Three spin-½ fermions on a ring with a barrier

Three spin-½ fermions (ħ = m = 1) move in the continuum on a ring of circumference 4, with −2 ≤ x ≤ 2, in the potential v(x) = 2χ[−0.25, 0.25], where χ is 1 on its interval and 0 elsewhere. They have the Rydberg-dressed repulsion w(r) = 1/[1 + r⁶] along the chord r = (4/π)|sin(πΔx/4)|. E is the lowest doublet without flux. What does a flux Φ of half a quantum do?

Bounds, including those on w and one-particle levels, are rounded outwards (lower ones down, upper ones up). Tabulated gaps come from the printed numbers.

The lowest one-particle levels are:
Φ | orbital | free wavenumber | energy to first order in v | certified at least
0 | 1 | 0 | 0 + 0.250 | 0.159
0 | 2, 3 | ±(1/2)π | 1.234 + 0.250 ± 0.225 | 1.256, 1.695
0 | 4, 5 | ±π | 4.935 + 0.250 ± 0.159 | 5.020, 5.380
½ | 1, 2 | ±(1/4)π | 0.308 + 0.250 ± 0.244 | 0.314, 0.690
½ | 3, 4 | ±(3/4)π | 2.776 + 0.250 ± 0.196 | 2.826, 3.247
Dropping w gives E ≥ 2 × 0.159 + 1.256 = 1.574, and w ≥ w(4/π) ≥ 0.190 for each of three pairs raises that to 2.144.

A preliminary trial state gives E ≤ 3.22. Bazley's inequality w ≥ P[P(w + c)⁻¹P]⁻¹P − c holds for any projection P and shift c > 0. If P keeps the orbital products with energy under the cutoff 3.22 + 3c, all others stay at or above 3.22, and a finite matrix gives the bound. Projected singly, the pairs in the orbitals (1,1,2), even or odd under exchange, would trade means for harmonic means:
pair | number | ⟨w⟩ | 1/⟨1/(w + 1)⟩ − 1
(1,1) even | 1 | 0.660 | 0.593
(1,2) odd | 1.5 | 0.629 − 0.232 ≈ 0.397 | 0.361
(1,2) even | 0.5 | 0.629 + 0.232 ≈ 0.861 | 0.828
First order is about 1.574 + 0.660 + 1.5 × 0.397 + 0.5 × 0.861 ≈ 3.260. The cutoff 6.22 keeps ten doublets and gives 3.168. The best trial state's main configurations in the first eight orbitals have these uncertified weights.
orbitals | energy | in that matrix's lowest state | in the best trial state
(1,1,2) | 2 × 0.159 + 1.256 = 1.574 | 0.9872 | 0.9852
(1,2,3) | 0.159 + 1.256 + 1.695 = 3.110 | 0.0088 | 0.0086
(2,3,3) | 1.256 + 2 × 1.695 = 4.646 | 0.0035 | 0.0030
(1,2,5) | 0.159 + 1.256 + 5.380 = 6.795 | left out | 0.0013
(1,3,4) | 0.159 + 1.695 + 5.020 = 6.874 | left out | 0.0012
(1,1,4) | 2 × 0.159 + 5.020 = 5.338 | 0.0005 | 0.0005
all others | – | under 0.0005 | 0.0002

Rayleigh–Ritz gives upper bounds, and gaps are relative to w's effect, 1.64.
c | cutoff | states | lower | upper | gap | time
1 | 6.22 | 10 | 3.168 | 3.231 | 3.8% | 20 ms
3 | 12.22 | 39 | 3.2138 | 3.2153 | 0.091% | 30 ms
7 | 24.22 | 116 | 3.21479 | 3.21505 | 0.016% | 40 ms
15 | 48.22 | 338 | 3.214946 | 3.214996 | 0.0030% | 90 ms
30 | 93.22 | 912 | 3.214951 | 3.214995 | 0.0027% | 0.47 s
So 3.214951 ≤ E ≤ 3.214995. Even without w, the enclosures of the orbital energies would leave a gap of 3.7×10⁻⁵. The trial state has ⟨Σw⟩ ≈ 1.60 and largest natural occupations 1.989, 0.999, 0.010, 0.001.

The same method encloses the other states.
state | bound without w | main orbitals and weight | lower | upper | minus E
lowest quartet at Φ = 0 | 3.110 | (1,2,3), over 99% | 4.548640 | 4.548720 | [1.333645, 1.333769]
lowest doublet at Φ = ½ | 1.318 | (1,1,2), 99% | 2.973849 | 2.973900 | [−0.241146, −0.241051]
lowest quartet at Φ = ½ | 3.830 | (1,2,3), over 99% | 5.261206 | 5.261268 | [2.046211, 2.046317]
The flux lowers the ground state by between 0.241051 and 0.241146. The ground state is a doublet at both fluxes.

Other repulsions give:
w | ground state at Φ = 0 | at Φ = ½ | shift
0.1/[1 + r⁶] | doublet [1.74332, 1.74336] | doublet [1.48883, 1.48888] | [−0.25453, −0.25444]
0.25/[1 + r⁶] | doublet [1.99342, 1.99346] | doublet [1.74120, 1.74126] | [−0.25226, −0.25216]
0.5/[1 + r⁶] | doublet [2.40559, 2.40564] | doublet [2.15719, 2.15725] | [−0.24845, −0.24834]
1.5/[1 + r⁶] | doublet [4.00801, 4.00807] | doublet [3.77332, 3.77338] | [−0.23475, −0.23463]